Can HeH₂³⁺ as an uneven chain hold together at any size?

Nuclei 1–3, of charges 1, 1, 2, are fixed on the z axis at 0, a and 3a. An electron in ℝ³, at distances r₁, r₂, r₃ from them, has H = −½Δ − 1/r₁ − 1/r₂ − 2/r₃ in atomic units. Does its ground energy E(a), plus the nuclear repulsion, ever fall below He⁺'s −2? If the charges are multiplied by t, below which t* does some size fall under the scaled atom's −2t²?

Bounds are rounded outwards (lower ones down, upper ones up), with coefficients of −1/a² rounded up and sizes after "up to" rounded down. The gap comes from the printed bounds.

The point group is C∞v, and no two sites are equivalent. The repulsion is u/a with u = 1/1 + 2/2 + 2/3, which with exact distances is between 2.66 and 2.67. So HeH₂³⁺ can be bound only where B = a(−2 − E) exceeds u.

Large a. For any vector field F, ‖∇ψ + Fψ‖² ≥ 0 shows that E is above the least value of W = potential + ½div F − ½F². Take F radial, of size Z(1 − r²/(0.5a)²), within 0.5a of each nucleus Z, and zero elsewhere. There the other charges Z′, at distances xa, attract by at most Φ/a + Gr/a², with Φ = Σ Z′/x and G = Σ Z′/(x(x − 0.5)). So W ≥ −Z²/2 − Φ/a − Gr/a² + (Z²r²/2 − 2Zr)/(0.5a)². Minimizing over r leaves −Z²/2 − Φ/a − (2 + 0.25G/Z)²/(0.5a²). Outside, W is harmonic, and it jumps up on leaving a sphere, so it is no lower. With exact distances and Φ and G rounded up, E is above the least of these:
site 1: Φ = 1/1 + 2/3 ≈ 1.67 and G = 1/(1×0.5) + 2/(3×2.5) ≈ 2.27, giving −0.5 − 1.67/a − 13.2/a²;
site 2: Φ = 1/1 + 2/2 ≈ 2 and G = 1/(1×0.5) + 2/(2×1.5) ≈ 2.67, giving −0.5 − 2/a − 14.3/a²;
site 3: Φ = 1/2 + 1/3 ≈ 0.84 and G = 1/(2×1.5) + 1/(3×2.5) ≈ 0.47, giving −2 − 0.84/a − 8.48/a².

Small a. E rises with a (Lieb–Simon) from the united atom's −8, so B ≤ u up to a = 2.66/6 ≥ 0.44. Birman–Schwinger floors carry that on. They keep 8 shells of Sturmians a site, and overstate the attraction by giving all later shells the next one's strength, 1/9:
E(0.44) ≥ −4.16 covers a ≤ 2.66/2.16, so up to 1.2.
E(1.2) ≥ −2.76 covers a ≤ 2.66/0.76, so up to 3.5.
E(3.5) ≥ −2.48 covers a ≤ 2.66/0.48, so up to 5.5.
From 5.5 on, the large-a formula gives B ≤ 2.4 ≤ 2.66. So no size of this HeH₂³⁺ is bound. With 1, 2, 3, 4 and 6 shells the steps only get to 1, 1.7, 2.3, 2.9 and 4.2. It takes 3 steps with 8 shells (0.1 s) and 3 steps with 12 shells (0.3 s).

Charges times t, at size a/t, have t² times the energy and t³ times the repulsion, so t* = sup B/u. (Below it the cluster beats one atom and bare nuclei, though it may still break up in other ways.) The floors below use 20 shells, or where starred Neumann bracketing with a sphere around each nucleus. Between rows E rises, and a²E lies above its chord, being a minimum of functions linear in a. That gives a ceiling on B throughout the stretch from the row before. The last column, from Gaussians, is uncertified.
a | E ≥ | B ≤ | B ≤, throughout | B ≈
0.25 | −5.301 | 0.826 | 1.326 | 0.825
0.5 | −3.903 | 0.952 | 0.996 | 0.951
0.75 | −3.220 | 0.915 | 0.984 | 0.913
1 | −2.872 | 0.872 | 0.932 | 0.868
1.25 | −2.684 | 0.855 | 0.892 | 0.848
1.5 | −2.568 | 0.852 | 0.877 | 0.840
2 | −2.431 | 0.862 | 0.930 | 0.836
2.5 | −2.353 | 0.883 | 0.930 | 0.834
3 | −2.303 | 0.909 | 0.943 | 0.834
4 | −2.247 | 0.988 | 1.098 | 0.834
5 | −2.220 | 1.100 | 1.166 | 0.833
6 | −2.198* | 1.188 | 1.243 | 0.833
7.5 | −2.143* | 1.073 | 1.300 | 0.833
10 | −2.102* | 1.020 | 1.404 | 0.833
12.5 | −2.078* | 0.975 | 1.275 | 0.833
15 | −2.064* | 0.960 | 1.170 | 0.833
20 | −2.046* | 0.920 | 1.280 | 0.833
Beyond 20, the large-a formula gives B ≤ 1.264. At a = 0.5 a Sturmian trial function has E ≤ −3.9, so B reaches 0.95. The ceiling 1.404 comes from 7.5 ≤ a ≤ 10, where B is really about 0.833. So 0.95/2.67 ≤ t* ≤ 1.404/2.66, or t* is in [0.355, 0.528], a gap of 49% of the lower end.